Bottom of the lowest band, from local energies, in a tetragonal lattice with space group P4₂/mnm

A particle in the infinite continuum has H = −∇² + V, where

V = 0.2 C₁ + 0.4 C₂
C₁ = cos x cos z + cos y cos z
C₂ = sin x sin y cos z

The coordinates are the phases bᵢ·r of the cell's reciprocal basis, so ∇² = ∂x² + ∂y² + 0.75∂z², with energies in units of ħ²b₁²/2m. Reciprocal vectors G = (h, j, l) have integer entries, and |G|² = h² + j² + 0.75l². Bound the least energy E₀, which is measured from V's mean.

Bounds are rounded outwards (lower ones down, upper ones up). Percentages come from the printed numbers.

Term by term V ≥ −(0.2×2 + 0.4×1) = −0.8, and subdividing the cell proves V ≥ v = −0.501. To improve on E₀ ≥ −0.501, write H = (∇ + ∇S)†·(∇ + ∇S) + ε, with S real and periodic. Here ε = V + ∇²S − |∇S|² is the local energy of exp(−S). The first term is nonnegative and annihilates exp(−S), so min ε ≤ E₀ ≤ max ε (Barta).

Build S from C₁ and C₂. Each symmetrized wave C below has −∇²C = tC, so its coefficient in ∇Cᵢ·∇Cⱼ is that in CᵢCⱼ times (tᵢ + tⱼ − t)/2.

wave | t | size at most
C₁ | 1.75 | 2
C₂ | 2.75 | 1
C₃ = cos x cos y | 2 | 1
C₄ = cos 2z | 3 | 1
C₅ = cos 2x + cos 2y | 4 | 2
C₆ = sin 2x sin y + sin x sin 2y | 5 | 2
C₇ = cos x cos y cos 2z | 5 | 1
C₈ = cos 2x cos 2z + cos 2y cos 2z | 7 | 2
C₉ = cos 2x cos 2y | 8 | 1
C₁₀ = sin 2x sin y cos 2z + sin x sin 2y cos 2z | 8 | 2
C₁₁ = cos 2x cos 2y cos 2z | 11 | 1

C₁² = 1/2 + C₃ + (1/2) C₄ + (1/4) C₅ + C₇ + (1/4) C₈, so |∇C₁|² = 7/8 + (3/4) C₃ + (1/8) C₄ − (1/16) C₅ − (3/4) C₇ − (7/16) C₈
C₁C₂ = (1/4) C₆ + (1/4) C₁₀, so ∇C₁·∇C₂ = −(1/16) C₆ − (7/16) C₁₀
C₂² = 1/8 + (1/8) C₄ − (1/8) C₅ − (1/8) C₈ + (1/8) C₉ + (1/8) C₁₁, so |∇C₂|² = 11/32 + (5/32) C₄ − (3/32) C₅ + (3/32) C₈ − (5/32) C₉ − (11/32) C₁₁

For S = s₁C₁ + s₂C₂, ε has mean −0.875 s₁² − 0.34375 s₂², and its terms include C₁ times 0.2 − 1.75 s₁ and C₂ times 0.4 − 2.75 s₂.

The coefficients 4/35 and 8/55 would make ∇²S cancel V. Tuned for a term-by-term estimate, S = 0.11 C₁ + 0.14 C₂ gives
ε = −0.017325 + 0.0075 C₁ + 0.015 C₂ − 0.009075 C₃ − 0.004575 C₄ + 0.00259375 C₅ + 0.001925 C₆ + 0.009075 C₇ + 0.00345625 C₈ + 0.0030625 C₉ + 0.013475 C₁₀ + 0.0067375 C₁₁.
The waves add up to at most 0.10543 in size, so E₀ ≥ −0.1228.

Subdivision proves −0.0531 ≤ ε ≤ 0.019 everywhere.

Since min ε is concave in S, it can be maximized numerically, and then proved by subdivision. The listed waves join S in order of their terms' sizes in the last ε above. The shortfall is measured from the upper end of −0.0187143 ≤ E₀ ≤ −0.0187142, which Ritz's method and a Schur complement give in 712 fully symmetric functions (the ground state is positive, so it has that symmetry).

waves in S | rounded coefficients of C₁, C₂ | E₀ ≥ | relative shortfall | time
C₁ and C₂ | 0.11, 0.14 | −0.0503 | 169% | 64 ms
+ C₃, C₁₀ | 0.11, 0.14 | −0.0343 | 83% | 0.2 s
+ C₇, C₈, C₁₁ | 0.11, 0.15 | −0.0250 | 34% | 1.2 s
+ C₄, C₅, C₆, C₉ | 0.11, 0.15 | −0.0203 | 8.5% | 2.8 s
+ 11 more from the previous row's ε | 0.11, 0.15 | −0.01893 | 1.2% | 0.8 s
+ 22 more from the previous row's ε | 0.11, 0.15 | −0.018726 | 0.063% | 1.9 s

Add one wave to C₁ and C₂ and optimize again, for six of the nine others. C₃ with a rounded coefficient of −0.011 gives E₀ ≥ −0.0463 (removing 13% of the shortfall), C₅ with 0.0011 gives −0.0473 (9.5%), C₇ with −0.0020 gives −0.0477 (8.2%), C₈ with 0.0013 gives −0.0459 (14%) and C₁₀ with 0.0013 gives −0.0380 (39%). C₁₁ removes little or nothing.

Second-order perturbation theory gives −0.2²×(1/2)/1.75 − 0.4²×(1/8)/2.75 ≈ −0.0187013, which is provably too high, by about 0.069% of |E₀|.